Proving the ground-state spin of a seven-site cluster with 11 bonds as a hopping varies

The seven sites have one orbital each, and the 11 bonds are 1–2–3–4–5, 6–7, 1–3, 2–4, 2–5, 3–5, 3–6 and 3–7. The Hamiltonian is H = −t Σ hᵢⱼ + U Σ nᵢ↑nᵢ↓, where hᵢⱼ = Σσ (c†ᵢσ cⱼσ + h.c.) hops along a bond. Here t = 1 and U = 4, so energies are in units of t.

Let H(λ) be this Hamiltonian with the hopping on 4–5 multiplied by λ. E(S) is the finite model's lowest energy with six electrons and total spin S. Which spin is lowest at each point of 0.4 ≤ λ ≤ 1?

Lower bounds are rounded down, intervals where the spin is proved are rounded inwards, and those that contain a crossing outwards. Percentages come from the printed intervals.

Values on a grid prove nothing in between, but each E is a minimum of functions linear in λ, and so is concave. It therefore lies above the chord through any two lower bounds, between their points, and below the straight line ⟨H(λ)⟩ of any one trial state, whose slope is that state's hopping energy on the scaled bonds per unit λ. The lower bounds below come from verified Cholesky factorizations (the numbers of multiplets are 490 for S = 0 and 588 for S = 1; 0.7 s in all), and the lines from the lowest state at each point, rounded upwards.

λ | E(0) ≥ | line above E(0) | E(1) ≥ | line above E(1) | other spins ≥
0.4 | −6.0795 | −5.7511 − 0.8208λ | −6.2940 | −6.3248 + 0.0773λ | −5.0692
0.6 | −6.2686 | −5.6346 − 1.0565λ | −6.2810 | −6.313 + 0.0535λ | −5.0455
0.611 | −6.2803 | −5.6281 − 1.0673λ | −6.2804 | −6.3122 + 0.0522λ | −5.0444
1 | −6.7551 | −5.4103 − 1.3446λ | −6.2688 | −6.2764 + 0.0077λ | −5.0137

The lines above E(1) from λ = 0.4 and 0.6 meet at λ ≈ 0.4958, at a height of −6.2865. The nearest rival chord, under E(0), is at −6.1701 there and clears both ends too, so S = 1 on that whole interval. The points were chosen one at a time, each near the middle of a long stretch that was still open. Using every interval's chords and the lines from its two ends, they decide this much:

point added | proved | share of the range left open
0.4 and 1 | S = 1 on (0.4, 0.578); S = 0 on (0.649, 1) | 12%
0.6 | S = 1 on (0.4, 0.6096); S = 0 on (0.6115, 1) | 0.32%
0.611 | S = 1 on (0.4, 0.611); S = 0 on (0.61117, 1) | 0.028%

The triplet and the singlet cross somewhere in 0.61100 ≤ λ ≤ 0.61117. At λ = 0.611 their lines' slopes are 0.0522 and −1.0673, so raising λ favours the singlet.